Casimir bounds for Cr₆V₄ as a 10-site fragment of the honeycomb lattice

Sites 1, 2, 5, 7, 8, 10 are Cr³⁺ (s = 3/2); sites 3, 4, 6, 9 are V⁴⁺ (s = 1/2). H = Σ J Sᵢ·Sⱼ over 10 bonds (model values, cm⁻¹):
J = 100 on 3–6, 6–9
J = 30 on 1–4, 2–3, 4–5, 4–7, 8–9
J = 6 on 2–5, 5–8, 8–10
Bound E₀, the lowest of its 65,536 energies, by splitting H into solvable pieces.

Bounds are rounded outwards (lower ones down, upper ones up). Gaps, the slack and its shares come from the printed numbers.

If H is a sum of pieces, E₀ is at least the sum of their lowest eigenvalues. S(A) sums the spins on the sites A, so S(A)² = Σ s(s+1) + 2Σ Sᵢ·Sⱼ. Two such spins of sizes a and b, coupled to c (written a ⊗ b → c), have S(A)·S(B) = [c(c+1) − a(a+1) − b(b+1)]/2. Images are under (1 7).

Minimizing each bond, E₀ ≥ −5×30×(1/2)×(3/2 + 1) − 3×6×(3/2)×(3/2 + 1) − 2×100×(1/2)×(1/2 + 1) = −405. That would need S₅·S(2,4,8) = −2×3.75 − 1.25 = −8.75, below its minimum −6.75.

A star is a site with some of its neighbours. A linear program shares the couplings among stars:
  30 S₄·S(1,5,7) ≥ −30×(1/2)×(9/2 + 1) = −82.5
  6 S₈·S(5,9,10) ≥ −6×(3/2)×(7/2 + 1) = −40.5
  6 S₂·S(3,5) ≥ −6×(3/2)×(2 + 1) = −27
  24 S₃·S(2,6) ≥ −24×(1/2)×(2 + 1) = −36
  76 S₆·S(3,9) ≥ −76×(1/2)×(1 + 1) = −76
  24 S₉·S(6,8) ≥ −24×(1/2)×(2 + 1) = −36
Pairs in several pieces get their full J: 24 + 6 = 30 on 2–3, 8–9; 76 + 24 = 100 on 3–6, 6–9. So E₀ ≥ −82.5 − 40.5 − 27 − 36 − 76 − 36 = −298.

Any state's mean energy bounds E₀ from above. A collinear state with 2, 4, 6, 8 down satisfies every bond and gives −2×25 − 5×22.5 − 3×13.5 = −203. In a coupled state Sᵢ acts as gᵢS(A) (projection theorem), with g = 1 at first. Joining A to B adds the energy K times the product S(A)·S(B), where K = Σ J gᵢgⱼ over the bonds between them:
  Align S(1,5,7) to 9/2: g = 1/3.
  Align S(2,8) to 3: g = 1/2.
  Align S(3,9) to 1: g = 1/2.
  S(1,5,7) with S₄, 9/2 ⊗ 1/2 → 4: product (20 − 24.75 − 0.75)/2 = −2.75, K = 3×30×(1/3) = 30, energy −82.5; g scales by (24.75 − 2.75)/20 = 11/10 and −1/10.
  S(1,4,5,7) with S₁₀, 4 ⊗ 3/2 → 11/2: product (35.75 − 20 − 3.75)/2 = 6, K = 0, energy 0; g scales by (20 + 6)/35.75 = 8/11 and 3/11.
  S(3,9) with S₆, 1 ⊗ 1/2 → 1/2: product (0.75 − 2 − 0.75)/2 = −1, K = 2×100×(1/2) = 100, energy −100; g scales by (2 − 1)/0.75 = 4/3 and −1/3.
  S(2,8) with S(3,6,9), 3 ⊗ 1/2 → 5/2: product (8.75 − 12 − 0.75)/2 = −2, K = 2×30×(1/2)×(2/3) = 20, energy −40; g scales by (12 − 2)/8.75 = 8/7 and −1/7.
  S(1,4,5,7,10) with S(2,3,6,8,9), 11/2 ⊗ 5/2 → 3: product (12 − 35.75 − 8.75)/2 = −16.25, K = 2×6×(4/15)×(4/7) + 6×(3/11)×(4/7) = 152/55, energy −494/11.
So E₀ ≤ −82.5 − 100 − 40 − 494/11 = −5883/22, with S = 3.

method | certified E₀ | relative gap to −278.51
10 bonds | ≥ −405.00 | 45%
+ 16 stars | ≥ −298.00 | 7.0%
+ mixtures of S(A)², S(B)², S(A)·S(B) (1 s) | ≥ −298.00 | 7.0%
SDP, ⟨O†O⟩ ≥ 0 for O linear in the spins (37 moments, <0.1 s) | ≥ −469.06 | 68%
SDP, O quadratic (634 moments, 0.4 s) | ≥ −279.43 | 0.33%
collinear | ≤ −203.00 | 27%
coupled | ≤ −267.40 | 4.0%
matrix-product state (34 multiplets kept, S = 3, 1 s) | ≤ −278.51 | 0

Uncertified ⟨Sᵢ·Sⱼ⟩, averaged over images, in the matrix-product state (coupled state in brackets): −0.92 (−0.92) on 1–4, −0.92 (−0.67) on 2–3, −2.85 (−2.48) on 2–5, −0.46 (−0.50) on 3–6, −0.86 (−0.92) on 4–5, −2.50 (−2.48) on 5–8, −0.48 (−0.50) on 6–9, −0.86 (−0.67) on 8–9, −2.98 (−2.53) on 8–10. The last split's slack, −278.51 + 298 = 19.49, divides among its pieces by how far their means in that state (from unrounded correlations) exceed their minima:
piece | mean | minimum | share with images
76 S₆·S(3,9) | −71.4 | −76 | 24%
6 S₂·S(3,5) | −22.6 | −27 | 23%
24 S₉·S(6,8) | −32.2 | −36 | 19%
24 S₃·S(2,6) | −33.04 | −36 | 15%
6 S₈·S(5,9,10) | −38.1 | −40.5 | 12%
30 S₄·S(1,5,7) | −81.2 | −82.5 | 7%